Ground-state bootstrap of three coupled Kerr oscillators with one-photon driving

Bosonic modes a, b and c have, with no cut-off on the number of quanta,
  H = a†²a² − a†a − 0.5(a† + a) + b†²b² − b†b − 0.5(b† + b) + c†²c² − c†c − 0.5(c† + c) − 0.25(a†b† + ab) − 0.25(b†c† + bc).
Bound its lowest eigenvalue E₀ on both sides.

Bounds, including derived ones, are rounded outwards (lower ones down, upper ones up). Widths and growth factors come from the printed numbers, and keep two significant digits.

Means are taken in a ground state, averaged over (a, c) → (c, a) and complex conjugation, so they are real. The equations of motion are
  [a, H] = 2a†a² − a − 0.25b† − 0.5
  [b, H] = 2b†b² − 0.25a† − b − 0.25c† − 0.5
  [c, H] = 2c†c² − 0.25b† − c − 0.5
Stationarity, ⟨[O, H]⟩ = 0, gives
  O = a: 2⟨a†a²⟩ − ⟨a⟩ − 0.25⟨b⟩ − 0.5 = 0
  O = b: 2⟨b†b²⟩ − 0.25⟨a⟩ − ⟨b⟩ − 0.25⟨c⟩ − 0.5 = 0
  O = a²: 4⟨a†a³⟩ − 0.5⟨b†a⟩ − ⟨a⟩ = 0
  O = a†b: −2⟨a†b†a²⟩ + 2⟨b†²ab⟩ − 0.25⟨a²⟩ − 0.25⟨ac⟩ + 0.25⟨b²⟩ − 0.5⟨a⟩ + 0.5⟨b⟩ = 0
  O = ab: 2⟨a†a²b⟩ + 2⟨b†ab²⟩ − 0.25⟨a†a⟩ − 2⟨ab⟩ − 0.25⟨c†a⟩ − 0.25⟨b†b⟩ − 0.5⟨a⟩ − 0.5⟨b⟩ − 0.25 = 0
No operator lowers the ground energy, so ⟨O†[H, O]⟩ ≥ 0:
  O = a: −2⟨a†²a²⟩ + ⟨a†a⟩ + 0.25⟨ab⟩ + 0.5⟨a⟩ ≥ 0
  O = a†: 2⟨a†²a²⟩ + 3⟨a†a⟩ − 0.25⟨ab⟩ − 0.5⟨a⟩ − 1 ≥ 0
  O = b: −2⟨b†²b²⟩ + 0.25⟨ab⟩ + ⟨b†b⟩ + 0.25⟨bc⟩ + 0.5⟨b⟩ ≥ 0
  O = b†: 2⟨b†²b²⟩ − 0.25⟨ab⟩ + 3⟨b†b⟩ − 0.25⟨bc⟩ − 0.5⟨b⟩ − 1 ≥ 0
  O = a†a: 0.25⟨ab⟩ + 0.5⟨a⟩ ≥ 0
  O = a†b: 2⟨a†²b†a²b⟩ − 2⟨a†b†²ab²⟩ + 0.25⟨a†a²b⟩ + 4⟨a†b†ab⟩ + 0.25⟨a†abc⟩ − 0.25⟨b†ab²⟩ − 2⟨b†²b²⟩ + 0.5⟨a†ab⟩ − 0.5⟨b†ab⟩ + 0.5⟨ab⟩ + 0.25⟨bc⟩ + 0.5⟨b⟩ ≥ 0

By themselves, squares O†O with O above degree 2 add nothing, since their leading terms can't cancel. They count in the rows that impose both ⟨O†O⟩ ≥ 0 and ⟨O†[H, O]⟩ ≥ 0. The table has the least and greatest ⟨H⟩ that the constraints allow, for all O up to a degree, from exactly checked semidefinite duals. The width between them is relative to 1.46, the best upper bound's gain over the best coherent state, whose energy is about −4.026.

constraints | free moments | lower | upper | width | seconds
squares only | 64 | −5.500 | none | — | 0.1
both, degree 2 | 110 | −5.499 | −2.58 | 2.0 | 0.5
both, degree 3 | 410 | −5.48469 | −5.468 | 0.011 | 46

A trial state with 18 oscillator states a mode gives E₀ ≤ −5.48448. With constraints left out at degree 3, each bound's distance from the opposite end of the best interval, [−5.48469, −5.48448], grows by the factor in brackets:

restriction | lower | upper
O above degree 2 only annihilates | −5.4942 (×46) | −3.79 (×100)
O above degree 2 has at most one creation operator | −5.4911 (×32) | −4.87 (×37)
no O above degree 2 mixes modes | −5.4882 (×18) | −5.05 (×26)
⟨O†[H, O]⟩ ≥ 0 only to degree 2, stationarity kept | −5.4867 (×11) | −5.08 (×24)
⟨O†O⟩ only to degree 2 | −5.4943 (×47) | −5.24 (×15)

With ⟨H⟩ at most the trial state's energy, the constraints bound other means, beside uncertified values.

mean of | certified at degree 3 | an optimum with squares only
a†a | [1.22211, 1.22254] | 1.23
b†b | [1.29891, 1.29964] | 1.31
a†²a² | [0.66289, 0.66372] | 0.67
a† + a | [1.8703, 1.8715] | 1.86
a†² + a² | [1.01838, 1.01904] | 0.99
a†b + b†a | [1.7012, 1.7027] | 1.68
a†b† + ab | [2.1127, 2.1143] | 2.12
a†b†ab | [1.6608, 1.6621] | 1.69

The best coherent state, rounded to a = 0.9, b = 1 and c = 0.9, gives E₀ ≤ −4.007. On the Fock states |1, 1, 1⟩, |1, 1, 2⟩, |1, 2, 1⟩, |2, 1, 1⟩, |2, 2, 1⟩,
  H = [−3, −0.5√2, −0.5√2, −0.5√2, −0.5; −0.5√2, −2, 0, 0, 0; −0.5√2, 0, −2, 0, −0.5√2; −0.5√2, 0, 0, −2, −0.5√2; −0.5, 0, −0.5√2, −0.5√2, −1],
and the vector (1, 0.34, 0.47, 0.47, 0.38) gives E₀ ≤ −4.08. The ratio ⟨a†²a²⟩/⟨a†a⟩² is in [0.4435, 0.4444], so the number distribution is narrower than Poisson's. The variance of a + a† is in [0.9600, 0.9661], below the vacuum's 1. The covariance of a†a and b†b is positive, in [0.0719, 0.0747].